One electron on the bare nuclei of C₂H₄N₂ (SMILES N#CCN)

The 8 nuclei of C₂H₄N₂ are fixed by this idealized Z-matrix, in bohr and degrees:
N1
C2 N1 2.2
C3 C2 2.8 N1 180
N4 C3 2.8 C2 113
H5 C3 2.05 C2 110 N4 −120
H6 C3 2.05 C2 110 N4 120
H7 N4 1.95 C3 109 C2 −55
H8 N4 1.95 C3 109 C2 55
One nonrelativistic electron in ℝ³ has H = −½Δ − Σ Zᵢ/rᵢ in atomic units. We enclose the deepest levels of this ion, C₂H₄N₂²⁹⁺.

Bounds are rounded outwards (lower ones down, upper ones up). Percentages come from the printed numbers.

Near a nucleus Z, the other 7 attract by Φ + U₁ + U₂ + …, where the multipole Uₗ has the angular mean square (Mₗrˡ)²/(2l+1), so M₁ is the field. Its 1s level should be near e = −Z²/2 − Φ. Distances are shown rounded, but all sums use them unrounded.
N1: Φ = 6/2.2 + 6/5 + 7/6.62 + 2×1/6.02 + 2×1/6.62 ≈ 5.619, so e ≈ −30.119. The fields, 1.2 from C2, 0.24 from C3, 0.16 from N4, 0.028 from H5 and 3 more, combine to M₁ = 1.72; M₂ = 0.642 and M₃ = 0.269.
C2: Φ = 7/2.2 + 6/2.8 + 7/4.67 + 2×1/3.996 + 2×1/5.01 ≈ 7.723, so e ≈ −25.723. The fields, 1.4 from N1, 0.77 from C3, 0.32 from N4, 0.063 from H5 and 3 more, combine to M₁ = 0.325; M₂ = 0.992 and M₃ = 0.197.
C3: Φ = 7/5 + 6/2.8 + 7/2.8 + 2×1/2.05 + 2×1/3.90 ≈ 7.531, so e ≈ −25.531. The fields, 0.89 from N4, 0.77 from C2, 0.28 from N1, 0.24 from H5 and 3 more, combine to M₁ = 0.888; M₂ = 0.264 and M₃ = 0.257.
N4: Φ = 7/6.62 + 6/4.67 + 6/2.8 + 2×1/3.93 + 2×1/1.95 ≈ 6.020, so e ≈ −30.520. The fields, 0.77 from C3, 0.28 from C2, 0.26 from H7, 0.26 from H8 and 3 more, combine to M₁ = 1.17; M₂ = 0.247 and M₃ = 0.183.

Cutting space into disjoint balls and their exterior, with Neumann conditions, lowers every level. For a nucleus alone in a ball of radius d, the slopes of hydrogen's regular s and p solutions at Zd give floors, in units of Z²: N (d = 0.8) has its first two levels above −0.503×49 and −0.181×49; C (d = 0.9) has its first two levels above −0.504×36 and −0.183×36; H (d = 0.6) has no level under −2.557. In C2's ball the others attract by at most Σ Z/(distance − 0.9) ≈ 7/1.3 + 6/1.9 + 7/3.77 + 2×1/3.10 + 2×1/4.11, which rounds up to 11.6. The exterior's potential is harmonic, so it is lowest on some ball's surface. For each ball, here are that attraction, the floors under its first two levels, and the floor under the potential on its surface.
ball | others | first | second | surface
N1 | 7.7 | −32.4 | −16.6 | −16.5
C2 | 11.6 | −29.8 | −18.2 | −18.3
C3 | 11.0 | −29.2 | −17.6 | −17.7
N4 | 8.2 | −32.9 | −17.1 | −17.0
H7 (the worst H) | 10.4 | −13.0 | – | −12.1
So at most 4 levels lie under ρ = −18.3, set by C2's surface, and the ground energy is at least −32.9, against −450 for the united atom.

With that count, Temple's lower bound lies about σ²/(−18.3 − e) under the energy of a trial function with variance σ². A plain 1s has σ² ≈ M₁²/Z² + 9M₂²/2Z⁴ + 45M₃²/Z⁶. The factor 1 + Σ Uₗ(1/(lZ²) + r/((l+1)Z)), over l ≤ L, cancels those multipoles and gains about 9M₁²/4Z⁴ + 15M₂²/2Z⁶ + 525M₃²/8Z⁸.
N1: σ² ≈ 1.72²/49 + 0.642²/534 + 0.269²/2614 ≈ 0.061, and with every remainder bounded it is at most 0.062, costing 0.062/11.8 = 0.0053. Polarizing gains 0.0028 + 2.6×10⁻⁵ + 8.2×10⁻⁷, and leaves σ² ≤ 0.0012, 0.00012, 7.5×10⁻⁵ for L = 1, 2, 3.
C2: σ² ≈ 0.325²/36 + 0.992²/288 + 0.197²/1037 ≈ 0.0064, and with every remainder bounded it is at most 0.0066, costing 0.0066/7.42 = 0.00089. Polarizing gains 0.00018 + 0.00016 + 1.5×10⁻⁶, and leaves σ² ≤ 0.0037, 0.00011, 4.8×10⁻⁵ for L = 1, 2, 3.
C3: σ² ≈ 0.888²/36 + 0.264²/288 + 0.257²/1037 ≈ 0.022, and with every remainder bounded it is at most 0.023, costing 0.023/7.23 = 0.0032. Polarizing gains 0.0014 + 1.1×10⁻⁵ + 2.6×10⁻⁶, and leaves σ² ≤ 0.00037, 0.00011, 2.7×10⁻⁵ for L = 1, 2, 3.
N4: σ² ≈ 1.17²/49 + 0.247²/534 + 0.183²/2614 ≈ 0.028, and with every remainder bounded it is at most 0.029, costing 0.029/12.2 = 0.0024. Polarizing gains 0.0013 + 3.9×10⁻⁶ + 3.8×10⁻⁷, and leaves σ² ≤ 0.00018, 3.2×10⁻⁵, 1.6×10⁻⁵ for L = 1, 2, 3.

Lehmann's method treats the 4 functions together: if (H−λ)(H−ρ) is negative on the span of m of them, m levels lie between λ and ρ. Terms between sites are bounded by Cauchy–Schwarz. This and Ritz's upper bounds take 0.4 s of interval arithmetic. The table has each level's enclosure without polarization, its widths before rounding as L grows, and the best enclosure.
level | near | L=0 | widths at L=1, 2, 3 | best | width/Φ
1 | N4 | [−30.5221, −30.5197] | 1×10⁻⁵, 2×10⁻⁶, 1×10⁻⁶ | [−30.521020, −30.521018] | 3×10⁻⁵%
2 | N1 | [−30.1247, −30.1194] | 0.0001, 9×10⁻⁶, 6×10⁻⁶ | [−30.122279, −30.122272] | 0.0001%
3 | C2 | [−25.72425, −25.72335] | 0.0005, 2×10⁻⁵, 1×10⁻⁵ | [−25.72371, −25.72369] | 0.0003%
4 | C3 | [−25.5347, −25.5314] | 5×10⁻⁵, 2×10⁻⁵, 5×10⁻⁶ | [−25.532882, −25.532876] | 8×10⁻⁵%

The N levels spread over at least 0.398, from N4 up to N1. The C levels spread over at least 0.190, from C2 up to C3. To more digits N1's e is in [−30.1194617, −30.1194616], so level 2 lies between 0.00281 and 0.00282 below it. The balls' −32.9 was 7.8% too low.